Relaxation rate of a birth–death process with self-repressed production

A count n = 0, 1, 2, … rises by one at rate b(n) = 12n/(n + 6) + 20/(n + 5) (saturating self-activation + self-repressed production) and falls by one at rate d(n) = 0.05n(n − 1)(n − 2) + 0.2n(n + 4) (three-body loss + recombination with an excess partner). Bound the generator's gap Δ, with no cut-off on n.

Bounds are rounded outwards (lower ones down, upper ones up), and the constant B in Hardy's inequality is rounded up. Percentages come from the printed bounds.

For any observable f, the differences f(n+1) − f(n) decay under a tridiagonal matrix whose row n is −d(n), a(n) = b(n) + d(n+1), −b(n+1). Constants drop out, so its lowest level is Δ. A positive trial vector with successive ratios v(n) gives Chen's Barta-type bound Δ ≥ inf κ(n), κ = a(n) − d(n)/v(n−1) − b(n+1)v(n).
With v = 1, κ = (3n⁵ + 59n⁴ + 431n³ + 1525n² + 2150n − 200)/[20(n + 6)(n + 5)(n + 7)], and runs −1/21, 62/105, 51/35, 116/45, 3.97, 62/11, …. Its least value is at n = 0, and gives no bound.

From π(n+1)/π(n) = b(n)/d(n+1), the equilibrium π runs 0.024, 0.094, 0.199, 0.259, 0.221, 0.129, 0.054, 0.016, 0.0037, …, with median 3. Hardy's inequality gives Δ ≥ 1/(4B), where B is the largest product of a tail's probability and the resistance Σ1/(πb) between it and the median. From the unrounded π, the largest on each side are 0.118 × 2.96 for n ≤ 1 and 0.425 × 0.595 for n ≥ 4. So Δ ≥ 1/(4 × 0.35) ≥ 0.714.

To force κ ≥ x, take p(n) = b(n+1)v(n) from the pivots p(n) = a(n) − x − b(n)d(n)/p(n−1). Long values of b, d and a are shown to five digits, but used unrounded:
n | b | d | a | p at x = 2.22, rounded down | at 2.24, up
0 | 4 | 0 | 5 | 2.78 | 2.76
1 | 106/21 | 1 | 782/105 | 3.41 | 3.38
2 | 41/7 | 2.4 | 145/14 | 4.01 | 3.96
3 | 6.5 | 4.5 | 14.1 | 4.58 | 4.48
4 | 316/45 | 7.6 | 856/45 | 5.14 | 4.87
5 | 82/11 | 12 | 280/11 | 5.83 | 4.85
6 | 86/11 | 18 | 3709/110 | 7.35 | 2.47
7 | 317/39 | 25.9 | 1721/39 | 13.2 | −43.3
8 | 764/91 | 36 | 56.996 | – | –
As p(7) ≥ b(8), continue with v = 1. Then κ(8 + j) − 2.22 ≥ (15j⁵ + 895j⁴ + 20973j³ + 240101j² + 1327556j + 2770140)/[100(j + 14)(j + 13)(j + 15)] ≥ 0, so Δ ≥ 2.22. The pivot −43.3 shows that a finite block has a level at or below 2.24, so Δ ≤ 2.24.

The same two tests, with x optimized:
pivots kept | tail v | Δ ≥ | Δ ≤ | width over the best upper bound | seconds
2 | 1 | 0.474 | 3.67 | 143% | 0.3
3 | 1 | 1.08 | 3.01 | 87% | 0.3
5 | 1 | 2.03 | 2.40 | 17% | 0.3
6 | 1 | 2.182 | 2.286 | 4.7% | 0.3
8 | 1 | 2.2272 | 2.2314 | 0.19% | 0.3
9 | 1 | 2.22839 | 2.22896 | 0.026% | 0.3
11 | 1 | 2.22854 | 2.22855 | <0.001% | 0.3

So 2.22854 ≤ Δ ≤ 2.22855, a width of under 0.001% of the upper bound. Hardy reaches 32% of that bound. The test function n has ⟨b⟩/Var n ≈ 6.52/2.32, about 1.26 times that bound (uncertified).